Diffusion coefficient of a lattice gas whose particles have two internal states

Each site of an infinite chain is empty (0) or holds one particle, in state X or Y. Strings of adjacent sites change at these rates:
X0 ⇌ 0X: 2 both ways
XY ⇌ YX: 1 both ways
X ⇌ Y: 1 both ways
In equilibrium the sites are independent, and 0, X, Y have probabilities 1/5, 2/5, 2/5. Particles are conserved, so there is no gap: if nothing else is conserved, hydrodynamics predicts that a wave of small wave number k relaxes at the rate Dk². Bound the Green–Kubo coefficient D.

Bounds are rounded outwards (lower ones down, upper ones up). Percentages come from the printed bounds, and the one after “at least” is rounded down.

The density is 4/5, and the particle number's variance per site is χ = 4/25. By the Varadhan–Spohn formula, Dχ is the infimum of ΣPc(d + δG)². The sum is over the forward moves, of probability P, rate c and particle displacement d, and δG is the change in any weighted count G of local patterns. G = 0 gives Dχ ≤ (2/25)(2) = 4/25, so D ≤ 1.

Upper bounds. Let N count a pattern, with * for any site. Scaling one count optimally removes b²/A, where b = ΣPc·d·δG and A = ΣPc·δG². For G = N(XY) − N(YX), the flux Pc splits by (d, δG), apart from (0, 0), as (0, −2): 4/625, (0, −1): 72/625, (0, 1): 8/125, (1, 0): 36/625, (1, 1): 48/625, (1, 2): 16/625. The distinct gains from a pattern of up to 3 sites that contains no 0, alone or less its mirror image:
G | b | A | D ≤
N(XY) | 8/125 | 212/625 | 0.9246
N(XXY) | 16/625 | 0.1976 | 0.9793
N(XY) − N(YX) | 16/125 | 48/125 | 0.7334
N(XXY) − N(YXX) | 32/625 | 576/3125 | 0.9112
Together, N(XY) − N(YX) and N(X*Y) − N(Y*X) have A = [[48,−16], [−16,48]]/125 and b = (16/125, 0). The weights −A⁻¹b = (−3/8, −1/8) remove b·A⁻¹b, and give D ≤ 0.7000.

Lower bounds. Take other reversible rates a, of either sign, on the same moves, such that forward minus backward rates in a window equal h(window less its last site) − h(window less its first). Then ΣPa·δG = 0 for every G, and Cauchy–Schwarz gives Dχ ≥ (ΣPad)²/Σ(Pa²/c).
With each rule padded to 2 sites (an odd extra site goes on the right), take a = 1 for X0→0X, 1 for XY→YX, and otherwise 0. Then h = [X], where brackets test a pattern. So Dχ ≥ (2/25)²/(1/5), and D ≥ 1/5.
With each rule padded to 3 sites (an odd extra site goes on the right), take a = 12 for X00→0X0, 12 for X0X→0XX, 12 for X0Y→0XY, 2 for XY0→YX0, 2 for XYX→YXX, 2 for XYY→YXY, 5 for 0XX→0YX, 5 for 0XY→0YY, −5 for XX0→XY0, −5 for YX0→YY0, and otherwise 0. Then h = 12[X*] − 5[XX] − 5[XY] + 5[YX] + 5[YY]. So Dχ ≥ (24/25)²/(48/5), and D ≥ 3/5.

Optimizing over all patterns, or all such rates, within a window:
sites | independent choices of a | D ≥ | D ≤ | seconds
2 | 1 | 0.2000 | 0.7334 | <0.01
3 | 3 | 0.6000 | 0.6971 | 0.01
4 | 10 | 0.6297 | 0.6917 | 0.05
5 | 28 | 0.6775 | 0.6909 | 0.5
6 | 87 | 0.6827 | – | 0.6

So 0.6827 ≤ D ≤ 0.6909, a width of 1.2% of the upper bound. The uncorrelated estimate G = 0 is too high by at least 44%. With the same rates at other densities (a on 5 sites, G on 4):
density | bound from G = 0 | D ≥ | D ≤
4/13 | 1.000 | 0.8765 | 0.8823
4/7 | 1.000 | 0.7702 | 0.7805
12/13 | 1.000 | 0.6275 | 0.6435
36/37 | 1.000 | 0.6072 | 0.6240